Gap of a valence-bond solid of spins 3/2 and 5/2

An infinite chain repeats the sites A, B, C, D, of spins 3/2, 3/2, 5/2, 5/2. H = Σhᵢ has P(3) on AB, P(3) + (1/2)P(4) on BC, P(3) + (1/2)P(4) + (1/3)P(5) on CD and P(3) + (1/2)P(4) on DA, where P(J) projects two neighbours on total spin J. Bound the bulk gap Δ.

All bounds are rounded outwards (lower ones down, upper ones up). The percentage width comes from the printed bounds, as does the percentage after “at least”, which is rounded down.

The ground state Ω has n = 1, 2, 3, 2 spin-½ singlets on AB, BC, CD, DA, which caps J at 2, 2, 2, 2, and is unique by the AKLT argument. With x = Sᵢ·Sᵢ₊₁:
AB: J = 0, 1, 2, 3 has x = −15/4, −11/4, −3/4, 9/4, so h = (4x + 15)(4x + 11)(4x + 3)/5760
BC, DA: J = 1, 2, 3, 4 has x = −21/4, −13/4, −1/4, 15/4, so h = −(4x + 21)(4x + 13)(148x − 635)/161280
CD: J = 0, 1, 2, 3, 4, 5 has x = −35/4, −31/4, −23/4, −11/4, 5/4, 25/4

Upper bounds. The single mode ΣuᵢSᵢᶻΩ is orthogonal to Ω. Sᵢᶻ raises a bond's total spin J by at most 1, so the bond costs K|uᵢ − uᵢ₊₁|², with K the product of the top J's probability, the mean squared matrix element and the first penalty. Correlations are ⟨SᵢᶻSⱼᶻ⟩ = (Sᵢ+1)(Sⱼ+1)/3 times −n/(n+2) for each bond between.
bond | J: probability | squared element | K | −n/(n+2)
AB | 0: 1/6, 1: 5/12, 2: 5/12 | 2 → 3: 7/20 | 7/48 | −1/3
BC | 1: 9/16, 2: 7/16 | 2 → 3: 32/45 | 14/45 | −1/2
CD | 0: 2/9, 1: 7/15, 2: 14/45 | 2 → 3: 27/20 | 21/50 | −3/5
DA | 1: 9/16, 2: 7/16 | 2 → 3: 32/45 | 14/45 | −1/2
For uᵢ = (−1)ⁱ a cell has energy 4277/900 and squared norm 5254/171, so Δ ≤ 0.155. Optimizing a plane wave that alters Ω's matrix-product tensors on 1, 2, 3 sites (24, 98, 422 parameters, 0.7 s) gives Δ ≤ 0.155, 0.123, 0.119 at a phase per cell of 0. On 2 sites, waves with Sᶻ = 0, 1, 2 give 0.123, 0.123, 0.326.

On three sites the penalized spins of the two bonds overlap by 6j symbols. The lowest sectors of h₁ + h₂ with several states in which both bonds can be penalized:
sites | total spin | bond spins | overlaps | least nonzero level
ABC | 5/2 | 3 × 3,4 | [[9/20,√7/28]] | 5600E³ − 14000E² + 10041E − 2208 = 0, E = 0.4699
ABC | 7/2 | 3 × 3,4 | [[√2/2,1/√14]] | 28E³ − 70E² + 41E − 6 = 0, E = 0.2250
ABC | 9/2 | 3 × 3,4 | [[√11/4,√5/4]] | 32E² − 80E + 37 = 0, E = (10 − √26)/8
BCD | 5/2 | 3,4 × 3,4 | [[7/10,√21/14], [√21/14,1/14]] | (140E² − 107E + 12)(140E² − 313E + 120) = 0, E = 0.1365
BCD | 7/2 | 3,4 × 3,4,5 | [[7√2/24,17√42/168,√22/24], [5√462/168,3√22/56,1/√672]] | 169344E⁴ − 564480E³ + 614965E² − 258118E + 36471 = 0, E = 0.3287
BCD | 9/2 | 3,4 × 3,4,5 | [[−√11/6,√15/6,√10/6], [√1155/42,3√7/14,1/√42]] | 3024E³ − 10080E² + 9773E − 2453 = 0, E = 0.3886
DAB has the same least levels as ABC.
CDA has the same least levels as BCD.
Over all sectors, listed or not, the nonzero levels are at least 0.2249 on ABC and DAB; 0.1365 on BCD and CDA. As H² ≥ Σ(hᵢ + hᵢ₊₁)² − Σhᵢ², and h² is at most its largest weight times h, H² ≥ γH holds with γ, set by CD, equal to 0.1365 + 0.1365 − 1, which is not positive.

Lower bounds. Let εₘ be the least nonzero level of m consecutive terms with open ends. Terms more than 1 apart commute, so their products are ≥ 0, and ‖h‖ ≤ 1. Squaring the block and adding its translates, as Knabe did, then gives Δ ≥ (mεₘ − 1)/(m − 1), which no length below makes positive. More flexibly, a semidefinite program makes Σᵢⱼhᵢhⱼ/(m − |i − j|) − γΣhᵢ/m + Y⊗1 − 1⊗Y ≥ 0 on the block, where Y acts on the excited states of m − 1 terms, within each total spin. Over all translates Y cancels and only distant products are missing, so H² ≥ γH and Δ ≥ γ.
m | largest matrix | εₘ ≥ | its total spin and sites | unknowns in Y | γ | seconds
2 | 4 | 0.1365 | 5/2, BCD | 8 | fails (≈ −0.55) | 0.06
3 | 15 | 0.1218 | 1, BCDA | 114 | 0.00994 | 0.3
4 | 68 | 0.1305 | 5/2, ABCDA | 1743 | 0.103 | 3
5 | 328 | 0.1319 | 0, BCDABC | – | not run | 0.8

What mattered at m = 4. Each version of that inequality is limited by a worst block state (uncertified), whose products at distance 0, 1, … add up to about the best γ, in units of its energy. With Y = 0 it has 15, 35, 35, 15% of its energy on successive terms (averaged over degenerate states), whereas Y forces equal shares, on average over where the block starts.
version | % of its energy in the leading parts of h | products by distance | γ
Y = 0 | CD(3): 40, BC(3): 21, DA(3): 21, AB(3): 9, the rest: 9 | 0.954, −1.184, 0.148, 0.006 | none
no products beyond distance 1 | CD(3): 28, BC(3): 22, DA(3): 22, AB(3): 17, the rest: 11 | 0.944, −1.108 | none
full | CD(3): 34, BC(3): 22, DA(3): 22, AB(3): 15, the rest: 7 | 0.964, −1.000, 0.132, 0.007 | 0.103

So 0.103 ≤ Δ ≤ 0.119, a width of 13% of the upper bound. The bound from the best explicit u above is too high by at least 30%.